Three lower bounds compared for a well between two plateaus

(a) A particle on the line has H = −d²/dx² + V with V = 20 tanh⁴x − (1/4) tanh²x − (1/4) tanh x (ħ²/2m = 1). E₀ is its lowest energy. Bound E₀ by a solvable potential, by a factorization and by Temple's inequality.
(b) As in (a), with V = 20 tanh⁴x − 2 tanh²x − (1/4) tanh x.

Bounds are rounded outwards (lower ones down, upper ones up), and energy variances are rounded up. Gaps, percentages and ratios of misses come from the rounded numbers as printed.

(a) Put t = tanh x ∈ (−1, 1), so that t′ = 1 − t² and V = 20t⁴ − t²/4 − t/4, which tends to 20 on the left and 39/2 on the right.

The Rosen–Morse potential V₀ = 6t² − 2t/5 has levels eₙ = 6 − (2 − n)² − (1/25)/(2 − n)² while 2 − n > √5/5, and a continuum from 28/5. Since
  V − V₀ + 11/20 = 20t⁴ − 25t²/4 + 3t/20 + 11/20 = (t + 2/5)²[20(t − 2/5)² + 3/80] + (9/80)(t + 8/15)² ≥ 0
min–max gives E₀ ≥ 199/100 − 11/20 = 36/25.

For real W(x), integrating ‖ψ′ + Wψ‖² by parts gives H = A†A + U, with A = d/dx + W and U = V + W′ − W². As A†A ≥ 0, E₀ ≥ inf U, and a number lies under U if the difference can be written with no negative term. With W = bt³ + at, U = −b²t⁶ + (−2ab − 3b + 20)t⁴ + (−a² − a + 3b − 1/4)t² − t/4 + a, and inf U is largest near a = 2.13 and b = 2.05. For W = 2t³ + 25t/12,
  W′ = −6t⁴ + 47t²/12 + 25/12 and W² = 4t⁶ + 25t⁴/3 + 625t²/144
  U = −4t⁶ + 17t⁴/3 − 97t²/144 − t/4 + 25/12
  U − 5795/2916 = −4t⁶ + 17t⁴/3 − 97t²/144 − t/4 + 70/729 = (t − 1/3)²[(t + 1/3)²[4(t + 1)(1 − t) + 7/9] + 1/4] + (3/16)(t − 2/9)² ≥ 0
so E₀ ≥ 5795/2916 > 1.987.

Let E₁ be the bottom of the rest of the spectrum. The Rosen–Morse potential V₀ = 63t²/4 has levels eₙ = 63/4 − (7/2 − n)² while 7/2 − n > 0, and a continuum from 63/4. Since
  V − V₀ + 7/2 = 20t⁴ − 16t² − t/4 + 7/2 = 20(t² − 2/5)² + (3/10 − t/4) ≥ 0
min–max gives E₁ ≥ 19/2 − 7/2 = 6. If E₁ ≥ ρ, then (H − E₀)(H − ρ) ≥ 0, so a state of mean energy η < ρ and variance σ² gives Temple's bounds η − σ²/(ρ − η) ≤ E₀ ≤ η.

For ψ = φ = sech³x, (H − 3)ψ = (20t⁴ − 49t²/4 − t/4)φ. Averaging over the normalized φ², (n + 6)⟨tⁿ⁺¹⟩ = n⟨tⁿ⁻¹⟩, so ⟨t⟩ = 0, ⟨t²⟩ = 1/7, ⟨t³⟩ = 0, ⟨t⁴⟩ = 1/21, ⟨t⁵⟩ = 0, ⟨t⁶⟩ = 5/231 and ⟨t⁸⟩ = 5/429. Then
  (ψ, (H − 3)ψ) = ⟨20t⁴ − 49t²/4 − t/4⟩ = 20/21 − 7/4 = −67/84
  ‖(H − 3)ψ‖² = ⟨400t⁸ − 490t⁶ − 10t⁵ + 2401t⁴/16 + 49t³/8 + t²/16⟩ = 2000/429 − 350/33 + 343/48 + 1/112 = 14543/12012
so η = 3 − 67/84 = 185/84 and σ² = 14543/12012 − (67/84)² < 0.575. Thus E₀ ≥ 185/84 − 0.575/(6 − 185/84) > 2.050.

So 2.050 ≤ E₀ ≤ 2.203, a gap of 6.9% of the zero-point energy (2.21). Numerically (uncertified) E₀ ≈ 2.1744. On the same scale the lower bounds 1.440, 1.987 and 2.050 miss it by 33%, 8.5% and 5.6%, and the upper by 1.3%. Here Temple's inequality comes 0.1874/0.1244 ≈ 1.5 times closer than the factorization.

(b) Put t = tanh x ∈ (−1, 1), so that t′ = 1 − t² and V = 20t⁴ − 2t² − t/4, which tends to 73/4 on the left and 71/4 on the right.

The Rosen–Morse potential V₀ = 6t² − 2t/5 has levels eₙ = 6 − (2 − n)² − (1/25)/(2 − n)² while 2 − n > √5/5, and a continuum from 28/5. Since
  V − V₀ + 9/10 = 20t⁴ − 8t² + 3t/20 + 9/10 = (t + 9/20)²[20(t − 9/20)² + 21/290] + (4/145)(t + 123/80)² ≥ 0
min–max gives E₀ ≥ 199/100 − 9/10 = 109/100.

With W = bt³ + at, U = −b²t⁶ + (−2ab − 3b + 20)t⁴ + (−a² − a + 3b − 2)t² − t/4 + a, and inf U is largest near a = 1.87 and b = 2.14. For W = 25t³/12 + 23t/12,
  W′ = −25t⁴/4 + 13t²/3 + 23/12 and W² = 625t⁶/144 + 575t⁴/72 + 529t²/144
  U = −625t⁶/144 + 415t⁴/72 − 193t²/144 − t/4 + 23/12
  U − 17/10 = (t − 2/5)²[(t + 2/5)²[(625/144)(t + 1)(1 − t) + 5/144] + 203/2880] + (289/2880)(t − 82/85)² ≥ 0
so E₀ ≥ 17/10 = 1.7.

The Rosen–Morse potential V₀ = 12t² has levels eₙ = 12 − (3 − n)² while 3 − n > 0, and a continuum from 12. Since
  V − V₀ + 11/4 = 20t⁴ − 14t² − t/4 + 11/4 = 20(t² − 7/20)² + (3/10 − t/4) ≥ 0
min–max gives E₁ ≥ 8 − 11/4 = 21/4.

For ψ = φ = (sech x)^(5/2), (H − 5/2)ψ = (20t⁴ − 43t²/4 − t/4)φ. Averaging over the normalized φ², (n + 5)⟨tⁿ⁺¹⟩ = n⟨tⁿ⁻¹⟩, so ⟨t⟩ = 0, ⟨t²⟩ = 1/6, ⟨t³⟩ = 0, ⟨t⁴⟩ = 1/16, ⟨t⁵⟩ = 0, ⟨t⁶⟩ = 1/32 and ⟨t⁸⟩ = 7/384. Then
  (ψ, (H − 5/2)ψ) = ⟨20t⁴ − 43t²/4 − t/4⟩ = 5/4 − 43/24 = −13/24
  ‖(H − 5/2)ψ‖² = ⟨400t⁸ − 430t⁶ − 10t⁵ + 1849t⁴/16 + 43t³/8 + t²/16⟩ = 175/24 − 215/16 + 1849/256 + 1/96 = 835/768
so η = 5/2 − 13/24 = 47/24 and σ² = 835/768 − (13/24)² = 1829/2304. Thus E₀ ≥ 47/24 − (1829/2304)/(21/4 − 47/24) = 4341/2528 > 1.717.

So 1.717 ≤ E₀ ≤ 1.959, a gap of 12% of the zero-point energy (2.02). Numerically (uncertified) E₀ ≈ 1.9082. On the same scale the lower bounds 1.090, 1.700 and 1.717 miss it by 41%, 10% and 9.5%, and the upper by 2.5%.